Anticommuting sets for ten Majorana fermions with six couplings

The γᵢ are Hermitian, with γᵢγⱼ + γⱼγᵢ = 2δᵢⱼ, and act on 32 states, of both fermion parities. A string is a Hermitian product such as iγ₁γ₂, and squares to 1. Enclose the lowest eigenvalue E₀ of
  (a) H = −γ₁γ₃γ₅γ₈ − 2γ₁γ₃γ₆γ₉ + γ₂γ₃γ₄γ₈ − γ₂γ₆γ₇γ₈ + γ₄γ₆γ₉γ₁₀ + γ₅γ₆γ₇γ₁₀
  (b) H = 2γ₁γ₃γ₅γ₈ − γ₁γ₃γ₆γ₉ − γ₂γ₃γ₄γ₈ − 2γ₂γ₆γ₇γ₈ + 2γ₄γ₆γ₉γ₁₀ − γ₅γ₆γ₇γ₁₀
  (c) H = −γ₁γ₃γ₅γ₈ + γ₁γ₃γ₆γ₉ − γ₂γ₃γ₄γ₈ − γ₂γ₆γ₇γ₈ + γ₄γ₆γ₉γ₁₀ − γ₅γ₆γ₇γ₁₀

Bounds are rounded outwards (lower ones down, upper ones up). Percentages come from the rounded numbers as printed.

(a) Giving each term its own lowest eigenvalue, E₀ ≥ −7. These terms anticommute:
  γ₁γ₃γ₅γ₈ with γ₂γ₆γ₇γ₈, γ₅γ₆γ₇γ₁₀
  γ₁γ₃γ₆γ₉ with γ₂γ₃γ₄γ₈, γ₂γ₆γ₇γ₈, γ₅γ₆γ₇γ₁₀
  γ₂γ₃γ₄γ₈ with γ₄γ₆γ₉γ₁₀
  γ₂γ₆γ₇γ₈ with γ₄γ₆γ₉γ₁₀
A sum Σ aP of mutually anticommuting strings squares to Σ a², so it is at least −√(Σ a²). Splitting the terms into such groups,
  γ₂γ₃γ₄γ₈ − 2γ₁γ₃γ₆γ₉ ≥ −√(1 + 4) = −√5
  −γ₁γ₃γ₅γ₈ + γ₅γ₆γ₇γ₁₀ ≥ −√(1 + 1) = −√2
  −γ₂γ₆γ₇γ₈ + γ₄γ₆γ₉γ₁₀ ≥ −√(1 + 1) = −√2
and E₀ ≥ −2√2 − √5 ≥ −5.0645.

Putting a = ⟨P⟩ gives Σ⟨P⟩² ≤ 1 on any such set. These inequalities can be added with weights, even where the sets overlap. The weighted sets
  3 × {γ₁γ₃γ₅γ₈, γ₂γ₆γ₇γ₈}
  1 × {γ₁γ₃γ₆γ₉, γ₂γ₃γ₄γ₈}
  1 × {γ₁γ₃γ₆γ₉, γ₂γ₆γ₇γ₈}
  4 × {γ₁γ₃γ₆γ₉, γ₅γ₆γ₇γ₁₀}
  3 × {γ₂γ₃γ₄γ₈, γ₄γ₆γ₉γ₁₀}
add up to 3⟨γ₁γ₃γ₅γ₈⟩² + 6⟨γ₁γ₃γ₆γ₉⟩² + 4⟨γ₂γ₃γ₄γ₈⟩² + 4⟨γ₂γ₆γ₇γ₈⟩² + 3⟨γ₄γ₆γ₉γ₁₀⟩² + 4⟨γ₅γ₆γ₇γ₁₀⟩² ≤ 12. By Cauchy–Schwarz, with each squared coupling divided by its coefficient in that sum,
  ⟨H⟩² ≤ 12·(1/3 + 4/6 + 1/4 + 1/4 + 1/3 + 1/4) = 25,
so E₀ ≥ −5.

For an upper bound, start from the uniform mixture with γ₁γ₃γ₅γ₈ = γ₁γ₃γ₆γ₉ = 1, γ₄γ₆γ₉γ₁₀ = −1. With c = cos θ and s = sin θ, U = exp(iθG/2) has U†PU = cP + i·sPG if P anticommutes with G. Apply U in turn for
  G = iγ₂γ₃γ₆γ₈γ₉γ₁₀, c₁ = 24/25, s₁ = −7/25
  G = iγ₁γ₃γ₆γ₇γ₈γ₁₀, c₂ = 24/25, s₂ = 7/25
  G = iγ₁γ₂γ₃γ₅γ₆γ₇, c₃ = 40/41, s₃ = −9/41
Only products of the fixed strings have nonzero means in the starting state, so ⟨γ₁γ₃γ₅γ₈⟩ = c₂c₃ = 192/205, ⟨γ₁γ₃γ₆γ₉⟩ = c₁c₂c₃ = 4608/5125, ⟨γ₂γ₃γ₄γ₈⟩ = s₁ = −7/25, ⟨γ₂γ₆γ₇γ₈⟩ = −c₂s₃ = 216/1025, ⟨γ₄γ₆γ₉γ₁₀⟩ = −c₁c₃ = −192/205, ⟨γ₅γ₆γ₇γ₁₀⟩ = −s₂c₃ = −56/205. This gives ⟨H⟩ = −192/205 − 2·(4608/5125) − 7/25 − 216/1025 − 192/205 − 56/205 ≤ −4.4353.

Hence −5 ≤ E₀ ≤ −4.4353, a gap of 13% of the trial energy's depth below the spectrum's mean (at 0). Numerically (uncertified) E₀ ≈ −4.5523, so the lower bound has 79% of the slack.

(b) Term by term, E₀ ≥ −9. Grouping the terms,
  −γ₂γ₃γ₄γ₈ − γ₁γ₃γ₆γ₉ ≥ −√(1 + 1) = −√2
  2γ₁γ₃γ₅γ₈ − γ₅γ₆γ₇γ₁₀ ≥ −√(4 + 1) = −√5
  −2γ₂γ₆γ₇γ₈ + 2γ₄γ₆γ₉γ₁₀ ≥ −√(4 + 4) = −2√2
and E₀ ≥ −3√2 − √5 ≥ −6.4788.

The weighted sets
  7 × {γ₁γ₃γ₅γ₈, γ₂γ₆γ₇γ₈}
  1 × {γ₁γ₃γ₅γ₈, γ₅γ₆γ₇γ₁₀}
  4 × {γ₁γ₃γ₆γ₉, γ₅γ₆γ₇γ₁₀}
  5 × {γ₂γ₃γ₄γ₈, γ₄γ₆γ₉γ₁₀}
  3 × {γ₂γ₆γ₇γ₈, γ₄γ₆γ₉γ₁₀}
add up to 8⟨γ₁γ₃γ₅γ₈⟩² + 4⟨γ₁γ₃γ₆γ₉⟩² + 5⟨γ₂γ₃γ₄γ₈⟩² + 10⟨γ₂γ₆γ₇γ₈⟩² + 8⟨γ₄γ₆γ₉γ₁₀⟩² + 5⟨γ₅γ₆γ₇γ₁₀⟩² ≤ 20. By Cauchy–Schwarz,
  ⟨H⟩² ≤ 20·(4/8 + 1/4 + 1/5 + 4/10 + 4/8 + 1/5) = 41,
so E₀ ≥ −√41 ≥ −6.4032.

For an upper bound, start from the uniform mixture with γ₁γ₃γ₅γ₈ = γ₄γ₆γ₉γ₁₀ = −1, γ₁γ₃γ₆γ₉ = 1. Apply U in turn for
  G = iγ₁γ₂γ₃γ₇γ₈γ₉, c₁ = 12/13, s₁ = 5/13
  G = iγ₁γ₃γ₆γ₇γ₈γ₁₀, c₂ = 24/25, s₂ = 7/25
  G = iγ₂γ₃γ₆γ₈γ₉γ₁₀, c₃ = 24/25, s₃ = 7/25
Then ⟨γ₁γ₃γ₅γ₈⟩ = −c₁c₂ = −288/325, ⟨γ₁γ₃γ₆γ₉⟩ = c₁c₂c₃ = 6912/8125, ⟨γ₂γ₃γ₄γ₈⟩ = c₁s₃ = 84/325, ⟨γ₂γ₆γ₇γ₈⟩ = s₁c₂c₃ = 576/1625, ⟨γ₄γ₆γ₉γ₁₀⟩ = −c₁c₃ = −288/325, ⟨γ₅γ₆γ₇γ₁₀⟩ = c₁s₂ = 84/325. This gives ⟨H⟩ = 2·(−288/325) − 6912/8125 − 84/325 − 2·(576/1625) + 2·(−288/325) − 84/325 ≤ −5.6211.

Hence −6.4032 ≤ E₀ ≤ −5.6211, a gap of 14% of the trial energy's depth below the spectrum's mean (at 0). Numerically E₀ ≈ −5.8457, so the lower bound has 71% of the slack.

(c) Term by term, E₀ ≥ −6. Grouping the terms,
  −γ₂γ₃γ₄γ₈ + γ₁γ₃γ₆γ₉ ≥ −√(1 + 1) = −√2
  −γ₁γ₃γ₅γ₈ − γ₅γ₆γ₇γ₁₀ ≥ −√(1 + 1) = −√2
  −γ₂γ₆γ₇γ₈ + γ₄γ₆γ₉γ₁₀ ≥ −√(1 + 1) = −√2
and E₀ ≥ −3√2 ≥ −4.2427.

For an upper bound, start from the uniform mixture with γ₁γ₃γ₅γ₈ = 1, γ₁γ₃γ₆γ₉ = γ₄γ₆γ₉γ₁₀ = −1. Apply U in turn for
  G = iγ₂γ₃γ₆γ₈γ₉γ₁₀, c₁ = 15/17, s₁ = 8/17
  G = iγ₁γ₃γ₆γ₇γ₈γ₁₀, c₂ = 15/17, s₂ = −8/17
  G = iγ₁γ₂γ₃γ₅γ₆γ₇, c₃ = 24/25, s₃ = −7/25
Then ⟨γ₁γ₃γ₅γ₈⟩ = c₂c₃ = 72/85, ⟨γ₁γ₃γ₆γ₉⟩ = −c₁c₂c₃ = −216/289, ⟨γ₂γ₃γ₄γ₈⟩ = s₁ = 8/17, ⟨γ₂γ₆γ₇γ₈⟩ = −c₂s₃ = 21/85, ⟨γ₄γ₆γ₉γ₁₀⟩ = −c₁c₃ = −72/85, ⟨γ₅γ₆γ₇γ₁₀⟩ = −s₂c₃ = 192/425. This gives ⟨H⟩ = −72/85 − 216/289 − 8/17 − 21/85 − 72/85 − 192/425 ≤ −3.6109.

Hence −4.2427 ≤ E₀ ≤ −3.6109, a gap of 17% of the trial energy's depth below the spectrum's mean (at 0). Numerically E₀ ≈ −3.8315, so the lower bound has 65% of the slack.